The dipole moment μ_y of nitroxyl from energy bounds alone

Nitroxyl, HNO, lies in the yz plane, with z pointing from N to O and H on the +y side. It has N–H = 1.07 Å, N–O = 1.20 Å and ∠HNO = 109°. Ĥ is the Coulomb Hamiltonian of 12 electrons (4 more are frozen) in 9 orbitals: 3a′² 4a′² 5a′² 6a′² 1a″² 7a′² of Hartree–Fock (RHF) in cc-pVDZ, and the 3 virtual combinations closest to the STO-3G space. Its rounded integrals define a finite-basis problem, not the continuum one. Energies are in mEh, with totals counted from E(RHF) = −129.799 Eh. The Fock levels are 3a′ −1532 (59% on O), 4a′ −982 (48% on N), 5a′ −738 (54% on O), 6a′ −659 (54% on O), 1a″ −591 (57% on O), 7a′ −417 (49% on O), 2a″ 162 (57% on N), 8a′ 499 (57% on H) and 9a′ 759 (54% on N). Percentages are uncertified weights of orbitals on atoms and, below, of vectors in excitations i → a of the RHF determinant (only the largest are listed).

ψ is the lowest of 1316 ¹A′ states (in Cs), and A is the dipole moment μ_y, Σqy over all charges q, about the centre of nuclear charge (in D). Operators are projected on these states. Enclose ⟨A⟩ in ψ from the concavity of the lowest energy of Ĥ + λA, using a sharp floor under the second level and these trial states, found anew at each λ in fixed orbitals: Ritz vectors in the Hartree–Fock determinant's Krylov spaces. Bounds are rounded outwards. Widths are taken from the printed bounds; other table entries, intermediate steps and diagnostics use unrounded values.

As exceptions, the worked example's bounds on ⟨A⟩, its δ, each λ* and ratios quoted in the text come from the printed numbers. The Ritz bound U is rounded up, and Temple's L down.

Shell by shell, RHF gives 1.2134 (frozen electrons) + 2×0.1542 (3a′) − 2×0.6860 (4a′) − 2×0.5595 (5a′) + 2×0.8986 (6a′) + 2×0.2672 (1a″) + 2×0.1074 (7a′) ≈ 1.577. A's spectrum lies between A₋ = −12.7 and A₊ = 12.1. With ψ as a trial state, the lowest ¹A′ level of Ĥ + λ(A − 1.6) obeys E₀(λ) ≤ E₀(0) + λ(⟨A⟩ − 1.6). So ⟨A⟩ is enclosed by a Ritz bound U ≥ E₀(0) and Temple's L = E − σ²/(β − E) ≤ E₀(±λ), where E and σ are a trial state's mean energy and spread. β is the second level (at λ = 0, 88% 7a′² → 2a″²) rounded down, and is proved by an untimed Cholesky factorization after lifting the lowest state. λ is in mEh per D.

Krylov 6 (6 functions) has U = −128.18. At λ = 20, L = −137.288 − 39.444²/(116 + 137.288) ≈ −143.44, so ⟨A⟩ ≥ 1.6 + (−143.44 + 128.18)/20 ≈ 0.8. At λ = −20, L = −129.302 − 31.272²/(129 + 129.302) ≈ −133.09, so ⟨A⟩ ≤ 1.6 + (−128.18 + 133.09)/20 ≈ 1.9.
λ | E | σ | β | L | ⟨A⟩
−100 | −217.70 | 46.6 | −1 | −227.73 | ≤ 2.6
−50 | −147.98 | 36.6 | 104 | −153.31 | ≤ 2.2
−20 | −129.30 | 31.3 | 129 | −133.09 | ≤ 1.9
−10 | −127.54 | 31.1 | 130 | −131.30 | ≤ 2.0
−5 | −127.55 | 31.6 | 130 | −131.43 | ≤ 2.3
0 | −128.19 | 32.4 | 129 | −132.27 | –
5 | −129.46 | 33.6 | 127 | −133.87 | ≥ 0.4
10 | −131.39 | 35.2 | 124 | −136.24 | ≥ 0.7
20 | −137.29 | 39.4 | 116 | −143.44 | ≥ 0.8
50 | −172.80 | 60.0 | 72 | −187.51 | ≥ 0.4
100 | −302.45 | 115 | −66 | −358.44 | ≥ −0.8

Summed over excited states, the uncertified curvature −E₀″(0) is χ = 2×1.51²/530 (67% 7a′ → 8a′) + 2×1.71²/826 (48% 5a′ → 8a′) + 2×0.787²/855 (26% 5a′² → 2a″²) + 2×0.998²/991 (26% 4a′ → 8a′) + … ≈ 0.0261. If the uncertainty δ = U − L(0) = 4.09 and χ stayed constant, ±λ would give a width of 2δ/λ + χλ, which is least, 0.92, at λ* = √(8.18/0.0261) ≈ 18. Of the actual 1.1, rounding aside, about 52% comes from curvature, 43% from the errors of L and the rest from the error of U.

For each trial space, trying round λ in a range set by λ*, the excitation gap and A's spread, and with the width in units of 0.175, the distance from RHF's 1.577 to the uncertified true 1.402:
trial | dimension | ms each | δ | λ* | best λ tried | lower | upper | width
RHF | 1 | <0.1 | 1900 | 380 | ±50 | A₋ | A₊ | 140
Krylov 2 | 2 | 2 | 180 | 120 | ±50 | −6 | 7 | 74
Krylov 4 | 4 | 3 | 23 | 42 | 20, −50 | −0.4 | 2.6 | 17
Krylov 6 | 6 | 4 | 4.1 | 18 | ±20 | 0.8 | 1.9 | 6.3
Krylov 8 | 8 | 5 | 0.75 | 7.6 | ±10 | 1.17 | 1.60 | 2.5
Krylov 12 | 12 | 8 | 0.074 | 2.4 | ±2 | 1.33 | 1.47 | 0.80
Krylov 16 | 16 | 10 | 0.0078 | 0.77 | ±1 | 1.380 | 1.423 | 0.25

From Krylov 6 to Krylov 16, δ shrinks 530-fold and the width 26-fold. The RHF value, 1.5774, is first excluded by Krylov 12, and Krylov 16 proves that correlation in this space lowers ⟨A⟩ by 0.154 to 0.198 D. ⟨A⟩ is positive, as Krylov 6 is the first to prove. Of the uncertified shift, −0.175, changes of occupation (chiefly 1a″ −0.086, 7a′ −0.021, 2a″ +0.097, 8a′ +0.035 and 9a′ +0.030) supply −0.093. The other −0.082 is off-diagonal, A_pq times the density matrix, with its largest term from 7a′–8a′ (2×1.64×(−0.0409) ≈ −0.13).

Varying N–O, with new orbitals but λ kept near its best value above, Krylov 16 gives:
N–O | RHF value | β − U | δ | λ | lower | upper
1.00 Å | 1.02 | 354 | 0.0025 | ±0.5 | 0.843 | 0.869
1.20 Å | 1.58 | 258 | 0.0078 | ±1 | 1.380 | 1.423
1.40 Å | 1.77 | 209 | 0.011 | ±1 | 1.564 | 1.612
1.60 Å | 1.84 | 184 | 0.067 | ±2 | 1.57 | 1.70
1.90 Å | 1.78 | 116 | 2.4 | ±5 | 0.9 | 2.1

So ⟨A⟩ rises at each step up to 1.40 Å.